Matching powers in a factorization for a sextic single well

(a) A particle on the line has H = −d²/dx² + V with V = 9x⁶ + 12x⁴ + 9x³ − 19x²/4 + 6x (ħ²/2m = 1). E₀ is its lowest energy. Choose the factorization so as to cancel as much of V as possible. Does it give E₀ exactly?
(b) As in (a), with V = 9x⁶ + 12x⁴ + 9x³ − 4x² + 6x.

Bounds are rounded outwards (lower ones down, upper ones up). Gaps and percentages come from the rounded numbers as printed.

(a) For real W(x), integrating ‖ψ′ + Wψ‖² by parts gives H = A†A + U, with A = d/dx + W and U = V + W′ − W². As A†A ≥ 0, E₀ ≥ inf U, and a number lies under U if the difference can be written with no negative term. Take W = ax³ + bx² + kx + s, and cancel the coefficients in U of
  x⁶: 9 − a² = 0, take a = 3
  x⁵: −2ab = −6b = 0, so b = 0
  x⁴: −2ak − b² + 12 = 12 − 6k = 0, so k = 2
  x³: −2as − 2bk + 9 = 9 − 6s = 0, so s = 3/2

With W = 3x³ + 2x + 3/2,
  W′ = 9x² + 2 and W² = 9x⁶ + 12x⁴ + 9x³ + 4x² + 6x + 9/4
  U = x²/4 − 1/4
  U + 1/4 = x²/4 ≥ 0
so E₀ ≥ −1/4 = −0.25, though not with equality, as U isn't constant.

It pays to cancel less. For W = 149x³/50 + 201x/100 + 37/25,
  W′ = 447x²/50 + 201/100 and W² = 22201x⁶/2500 + 29949x⁴/2500 + 5513x³/625 + 40401x²/10000 + 7437x/1250 + 1369/625
  U = 299x⁶/2500 + 51x⁴/2500 + 112x³/625 + 1499x²/10000 + 63x/1250 − 451/2500
  U + 1/5 = (81/2500)(x + 7/9)² + (299/2500)x²(x² − 1/2)² + (7/50)x²(x + 16/25)² + 1891x²/62500 ≥ 0
so E₀ ≥ −1/5 = −0.2.

Upper bound. The mean energy of any trial state is at least E₀. Take ψ = φ = e^(−3(x + 1/2)²), so that ψ′/φ = −6x − 3. Averaging over the normalized φ², x is Gaussian with mean −1/2 and variance 1/12, so ⟨x⟩ = −1/2, ⟨x²⟩ = 1/3, ⟨x³⟩ = −1/4, ⟨x⁴⟩ = 5/24 and ⟨x⁶⟩ = 13/72. Then
  kinetic = ⟨36x² + 36x + 9⟩ = 12 − 18 + 9 = 3
  potential = ⟨9x⁶ + 12x⁴ + 9x³ − 19x²/4 + 6x⟩ = 13/8 + 5/2 − 9/4 − 19/12 − 3 = −65/24
and E₀ ≤ 3 − 65/24 = 7/24 < 0.30.

So −0.20 ≤ E₀ ≤ 0.30, a gap of 9.1% of the zero-point energy (5.50). Numerically (uncertified) E₀ ≈ −0.175. On the same scale the lower bounds −0.25 and −0.20 miss it by 1.4% and 0.45%, and the upper by 8.6%.

(b) Take W = ax³ + bx² + kx + s, and cancel the coefficients in U of
  x⁶: 9 − a² = 0, take a = 3
  x⁵: −2ab = −6b = 0, so b = 0
  x⁴: −2ak − b² + 12 = 12 − 6k = 0, so k = 2
  x³: −2as − 2bk + 9 = 9 − 6s = 0, so s = 3/2

With W = 3x³ + 2x + 3/2,
  W′ = 9x² + 2 and W² = 9x⁶ + 12x⁴ + 9x³ + 4x² + 6x + 9/4
  U = x² − 1/4
  U + 1/4 = x² ≥ 0
so E₀ ≥ −1/4 = −0.25, though not with equality, as U isn't constant.

It pays to cancel less. For W = 73x³/25 + 52x/25 + 36/25,
  W′ = 219x²/25 + 52/25 and W² = 5329x⁶/625 + 7592x⁴/625 + 5256x³/625 + 2704x²/625 + 3744x/625 + 1296/625
  U = 296x⁶/625 − 92x⁴/625 + 369x³/625 + 271x²/625 + 6x/625 + 4/625
  U − 3/500 = (36/625)(x + 1/12)² + x²(x + 3/4)²[(296/625)(x − 3/4)² + 151/625] + (18/125)x²(x + 19/24)² ≥ 0
so E₀ ≥ 3/500 = 0.006.

Upper bound. Take ψ = φ = e^(−5(x + 1/3)²/2), so that ψ′/φ = −5x − 5/3. Averaging over the normalized φ², x is Gaussian with mean −1/3 and variance 1/10, so ⟨x⟩ = −1/3, ⟨x²⟩ = 19/90, ⟨x³⟩ = −37/270, ⟨x⁴⟩ = 883/8100 and ⟨x⁶⟩ = 12377/145800. Then
  kinetic = ⟨25x² + 50x/3 + 25/9⟩ = 95/18 − 50/9 + 25/9 = 5/2
  potential = ⟨9x⁶ + 12x⁴ + 9x³ − 4x² + 6x⟩ = 12377/16200 + 883/675 − 37/30 − 38/45 − 2 = −32491/16200
and E₀ ≤ 5/2 − 32491/16200 = 8009/16200 < 0.50.

So 0.006 ≤ E₀ ≤ 0.50, a gap of 9.2% of the zero-point energy (5.35). Numerically (uncertified) E₀ ≈ 0.045. On the same scale the lower bounds −0.25 and 0.006 miss it by 5.5% and 0.73%, and the upper by 8.5%.